Glauber dynamics of a lattice gas on the sawtooth chain

Every site of the sawtooth chain (each base site has 2 base bonds and 2 slanted bonds; each tip site has 2 slanted bonds) has a particle (●) or none (○). A configuration's weight has a factor 0 per base bond with both ends occupied, 1/3 per slanted bond with both ends occupied and 1/3 per particle. At rate 1 each site is redrawn given the rest. Bound the generator's least nonzero decay rate Δ, for all large periodic systems whose length is a multiple of 6 cells.

All bounds and ranges are rounded outwards (lower limits down, upper ones up). The percentage width comes from the printed bounds.

Dobrushin's bound. A one-site difference between two coupled copies heals at rate 1. It spreads to a neighbour no faster than its influence, the total variation by which it changes that neighbour's law. So Δ ≥ 1 − Σ influence. Throughout, outside neighbours are treated as independent, even if shared or adjacent, which only adds cases. A site's law, as one neighbour (the partner) changes, with one row for each value of its odds:
other neighbours | odds ●:○ without the partner | P(●) if the partner is ●, ○ | influence
base site, base bond:
base ●, slanted ●● | 0:1 | 0, 0 | 0
base ○, slanted ●● | 1:27 | 0, 1/28 | 1/28
base ○, slanted ●○ | 1:9 | 0, 1/10 | 1/10
base ○, slanted ○○ | 1:3 | 0, 1/4 | 1/4
base site, slanted bond:
base ●●, slanted ● | 0:1 | 0, 0 | 0
base ○○, slanted ● | 1:9 | 1/28, 1/10 | 9/140
base ○○, slanted ○ | 1:3 | 1/10, 1/4 | 3/20
tip site, slanted bond:
slanted ● | 1:9 | 1/28, 1/10 | 9/140
slanted ○ | 1:3 | 1/10, 1/4 | 3/20
Here weighting base and tip sites 2:1 multiplies each term by the neighbour's weight over the site's, and 1 − max(2·1/4 + 1·0.15, 4·0.15) gives Δ ≥ 7/20.

Pairs. Minus the generator is a sum H of projectors hₓ = 1 − (conditional average over site x), which commute unless adjacent, so H² ≥ H + Σ{h,h′} over bonds. Also {h,h′} ≥ −c(th + h′/t) for any t > 0, with c the two sites' maximal correlation given the rest. The largest distinct values:
bond | their odds without each other | joint weights | c²
base | 1:3, 1:3 | [[0,1], [1,3]] | 1²/(1·4·1·4) = 1/16
slanted | 1:3, 1:3 | [[1,9], [9,27]] | 54²/(10·36·10·36) = 9/400
So the largest c on each bond equals the largest influence, and this gains nothing on Dobrushin.

The coefficient of h may depend on the other sites, which h leaves alone. An exact check shows {h,h′} + ah + a′h′ ≥ 0 with these a, listed by the site's odds without its partner, for partner ●, ○ (a dash where h vanishes):
base site, base bond: 1:27 → –, 0.04; 1:9 → –, 0.11; 1:3 → –, 0.26
tip site, slanted bond: 1:9 → 1, 0.11; 1:3 → 0.48, 0.29
base site, slanted bond: 1:9 → 0.26, 0.03; 1:3 → 0.36, 0.04
Over its bonds, a site's a add up to 2·0.04 + 2·0.26 = 0.6 amid base ○○, slanted ●● (base); 2·0.11 + 0.03 + 0.36 = 0.61 amid base ○○, slanted ●○ (base); 2·0.26 + 2·0.04 = 0.6 amid base ○○, slanted ○○ (base); 0.11 + 0.48 = 0.59 amid slanted ●○ (tip); 2·0.29 = 0.58 amid slanted ○○ (tip). Leaving out cases in which two neighbours exclude each other, the largest possible sum is 0.61, so Δ ≥ 0.39.

Clusters. A semidefinite program shares the products in H² among the bonds and the connected sets of k sites, so that each set's Σb{h,h′} + Σah is ≥ 0 for every boundary. Then Δ ≥ 1 − Σa, summed over the sets that contain a site, amid neighbours that do not exclude each other.
k | shapes | boundary cases | Δ ≥ (each a constant) | Δ ≥ (each a depends on the neighbours) | unknowns in the latter | seconds
2 | 2 | 15 | 0.359 | 0.424 | 11 | 0.03
3 | 4 | 81 | 0.552 | 0.592 | 50 | 0.07
4 | 5 | 222 | 0.584 | 0.618 | 94 | 0.4
5 | 9 | 720 | 0.608 | 0.630 | 201 | 5
Without the positive products of non-neighbours, k = 5 gives 0.577.

Upper bound. Δ ≤ ⟨H²⟩/⟨H⟩ for any test function. Take Σεₓuₓ, with u = 1, 0 on ●, ○ and ε having phases in multiples of π/3 whose differences have mean cosine −1 on base bonds and 0 on slanted bonds (averaging over the pattern's symmetric images gives every such bond that mean), of size 4:1 on base and tip sites. With dₓ = hₓuₓ, the ratio is 1 + 2Σ_bonds Re(ε*ε′)⟨dd′⟩/Σ_sites |ε|²⟨d²⟩. Each average lies between its extremes over all boundary conditions of a surrounding patch:
patch | ⟨d²⟩ base | ⟨d²⟩ tip | ⟨dd′⟩ base | ⟨dd′⟩ slanted | Δ ≤
7 sites (0.01 s) | 0.099 to 0.128 | 0.156 to 0.162 | 0.016 to 0.0244 | 0.0149 to 0.0192 | 0.769
10 sites (0.02 s) | 0.104 to 0.111 | 0.159 to 0.162 | 0.0165 to 0.02 | 0.0156 to 0.0167 | 0.728
14 sites (0.03 s) | 0.108 to 0.11 | 0.1601 to 0.1605 | 0.0176 to 0.0183 | 0.0162 to 0.0165 | 0.707
20 sites (0.9 s) | 0.1088 to 0.1089 | 0.16025 to 0.16027 | 0.01799 to 0.01803 | 0.01632 to 0.01634 | 0.698
Per cell, the last is 1 + (−32·0.01799)/(16·0.1089 + 0.16027). So 0.630 ≤ Δ ≤ 0.698, a width of 9.7% of the upper bound.